Checking a proposed bound for the transverse-field Ising model on an open chain of five sites

Each site has a spin ½ with Pauli matrices X, Y, Z, and a string is a product of these. A bound on the lowest eigenvalue E₀ is claimed by adding the numbered lines. Is the proof sound, and is the claim true?
  (a) H = Z₁Z₂ + 2Z₂Z₃ + 2Z₃Z₄ + 2Z₄Z₅ − 3X₁ − 2X₂ − 2X₃ − X₄ − 2X₅
    (1) −3X₁ + Z₁Z₂ ≥ −√10, as these anticommute
    (2) −2X₂ + 2Z₂Z₃ ≥ −2√2, as these anticommute
    (3) −2X₃ − X₄ + 2Z₃Z₄ ≥ −3, as these anticommute
    (4) −2X₅ + 2Z₄Z₅ ≥ −2√2, as these anticommute
    Claim: E₀ ≥ −3 − 4√2 − √10
  (b) H = −Z₁Z₂ + Z₂Z₃ + Z₃Z₄ − Z₄Z₅ − 3X₁ − 3X₂ − 3X₃ − 3X₄ − 3X₅
    (1) −3X₁ − 3X₂ − Z₁Z₂ ≥ −√19, as these anticommute
    (2) −3X₃ + Z₂Z₃ ≥ −√10, as these anticommute
    (3) −3X₄ + Z₃Z₄ ≥ −√10, as these anticommute
    (4) −3X₅ − Z₄Z₅ ≥ −√10, as these anticommute
    Claim: E₀ ≥ −3√10 − √19
  (c) H = −2Z₁Z₂ − Z₂Z₃ − Z₃Z₄ − 2Z₄Z₅ − 2X₁ − X₂ − 3X₃ − X₄ − 2X₅
    (1) −2X₁ − 2Z₁Z₂ ≥ −2√2, as these anticommute
    (2) −X₂ − 3X₃ − Z₂Z₃ ≥ −√11, as these anticommute
    (3) −X₄ − Z₃Z₄ ≥ −√2, as these anticommute
    (4) −2X₅ − 2Z₄Z₅ ≥ −2√2, as these anticommute
    Claim: E₀ ≥ −5√2 − √11

Proved bounds are rounded outwards (lower ones down, upper ones up). Percentages come from the rounded numbers as printed.

(a) Line by line:
(1) (−3X₁ + Z₁Z₂)² = 10, so the minimum is −√10.
(2) (−2X₂ + 2Z₂Z₃)² = 8, so the minimum is −2√2.
(3) X₃ and X₄ commute, and leave the cross term 2(−2X₃)(−X₄) = 4X₃X₄. The square is 9 + 4X₃X₄, so the minimum is −√13, not −3.
(4) (−2X₅ + 2Z₄Z₅)² = 8, so the minimum is −2√2.
The left sides add up to H. With line (3) corrected, the argument proves only E₀ ≥ −√10 − 2√2 − √13 − 2√2 = −4√2 − √10 − √13 ≥ −12.4247, against the claimed −3 − 4√2 − √10 ≈ −11.8191.

For an upper bound, start from the state with X₁ = X₂ = X₃ = X₄ = X₅ = 1. With c = cos θ and s = sin θ, U = exp(iθG/2) has U†PU = cP + i·sPG if P anticommutes with G. Apply U in turn for
  G = Z₃Y₄, c₁ = 4/5, s₁ = −3/5
  G = Z₄Y₅, c₂ = 4/5, s₂ = −3/5
  G = Y₂Z₃, c₃ = 15/17, s₃ = −8/17
  G = Y₁Z₂, c₄ = 40/41, s₄ = −9/41
Only products of the fixed strings have nonzero means in the starting state, so ⟨Z₁Z₂⟩ = s₄ = −9/41, ⟨Z₂Z₃⟩ = s₃ = −8/17, ⟨Z₃Z₄⟩ = s₁ = −3/5, ⟨Z₄Z₅⟩ = s₂ = −3/5, ⟨X₁⟩ = c₄ = 40/41, ⟨X₂⟩ = c₃c₄ = 600/697, ⟨X₃⟩ = c₁c₃ = 12/17, ⟨X₄⟩ = c₁c₂ = 16/25, ⟨X₅⟩ = c₂ = 4/5. This gives ⟨H⟩ = −9/41 + 2·(−8/17) + 2·(−3/5) + 2·(−3/5) − 3·(40/41) − 2·(600/697) − 2·(12/17) − 16/25 − 2·(4/5) ≤ −11.8609. That is below the claimed bound, so the claim is false.

Hence −12.4247 ≤ E₀ ≤ −11.8609, a gap of 4.8% of the trial energy's depth below the spectrum's mean (at 0). Numerically (uncertified) E₀ ≈ −11.9308, so the lower bound has 88% of the slack.

(b) Line by line:
(1) X₁ and X₂ commute, and leave the cross term 2(−3X₁)(−3X₂) = 18X₁X₂. The square is 19 + 18X₁X₂, so the minimum is −√37, not −√19.
(2) (−3X₃ + Z₂Z₃)² = 10, so the minimum is −√10.
(3) (−3X₄ + Z₃Z₄)² = 10, so the minimum is −√10.
(4) (−3X₅ − Z₄Z₅)² = 10, so the minimum is −√10.
The left sides add up to H. With line (1) corrected, the argument proves only E₀ ≥ −√37 − √10 − √10 − √10 = −3√10 − √37 ≥ −15.5696, against the claimed −3√10 − √19 ≈ −13.8457.

For an upper bound, take these blocks side by side (unnormalized, with Z = 1 on ↑):
  5|↑↑↑⟩ + 6|↑↑↓⟩ + 5|↑↓↑⟩ + 4|↑↓↓⟩ + 4|↓↑↑⟩ + 5|↓↑↓⟩ + 6|↓↓↑⟩ + 5|↓↓↓⟩ on sites 1, 2 and 3, with ⟨X₁⟩ = ⟨X₃⟩ = 50/51, ⟨X₂⟩ = 49/51, ⟨Z₃⟩ = 0, ⟨Z₁Z₂⟩ = 10/51, ⟨Z₂Z₃⟩ = −10/51
  6|↑↑⟩ + 5|↑↓⟩ + 5|↓↑⟩ + 6|↓↓⟩ on sites 4 and 5, with ⟨X₄⟩ = ⟨X₅⟩ = 60/61, ⟨Z₄⟩ = 0, ⟨Z₄Z₅⟩ = 11/61
A term's mean is the product of its parts' means in the blocks. This gives ⟨H⟩ = −10/51 − 10/51 − 11/61 − 3·(50/51) − 3·(49/51) − 3·(50/51) − 3·(60/61) − 3·(60/61) ≤ −15.2388. That is below the claimed bound, so the claim is false.

Hence −15.5696 ≤ E₀ ≤ −15.2388, a gap of 2.2% of the trial energy's depth below the spectrum's mean (at 0). Numerically E₀ ≈ −15.3345, so the lower bound has 71% of the slack.

(c) Line by line:
(1) (−2X₁ − 2Z₁Z₂)² = 8, so the minimum is −2√2.
(2) X₂ and X₃ commute, and leave the cross term 2(−X₂)(−3X₃) = 6X₂X₃. The square is 11 + 6X₂X₃, so the minimum is −√17, not −√11.
(3) (−X₄ − Z₃Z₄)² = 2, so the minimum is −√2.
(4) (−2X₅ − 2Z₄Z₅)² = 8, so the minimum is −2√2.
The left sides add up to H. With line (2) corrected, the argument proves only E₀ ≥ −2√2 − √17 − √2 − 2√2 = −5√2 − √17 ≥ −11.1942, against the claimed −5√2 − √11 ≈ −10.3877.

For an upper bound, start from the state with X₁ = X₂ = X₃ = X₄ = X₅ = 1. Apply U in turn for
  G = Y₄Z₅, c₁ = 4/5, s₁ = 3/5
  G = Z₁Y₂, c₂ = 4/5, s₂ = 3/5
  G = Z₂Y₃, c₃ = 24/25, s₃ = 7/25
  G = Y₃Z₄, c₄ = 24/25, s₄ = 7/25
Then ⟨Z₁Z₂⟩ = s₂ = 3/5, ⟨Z₂Z₃⟩ = s₃c₄ = 168/625, ⟨Z₃Z₄⟩ = c₃s₄ = 168/625, ⟨Z₄Z₅⟩ = s₁ = 3/5, ⟨X₁⟩ = c₂ = 4/5, ⟨X₂⟩ = c₂c₃ = 96/125, ⟨X₃⟩ = c₃c₄ = 576/625, ⟨X₄⟩ = c₁c₄ = 96/125, ⟨X₅⟩ = c₁ = 4/5. This gives ⟨H⟩ = −2·(3/5) − 168/625 − 168/625 − 2·(3/5) − 2·(4/5) − 96/125 − 3·(576/625) − 96/125 − 2·(4/5) = −10.4384. That is below the claimed bound, so the claim is false.

Hence −11.1942 ≤ E₀ ≤ −10.4384, a gap of 7.2% of the trial energy's depth below the spectrum's mean (at 0). Numerically E₀ ≈ −10.4888, so the lower bound has 93% of the slack.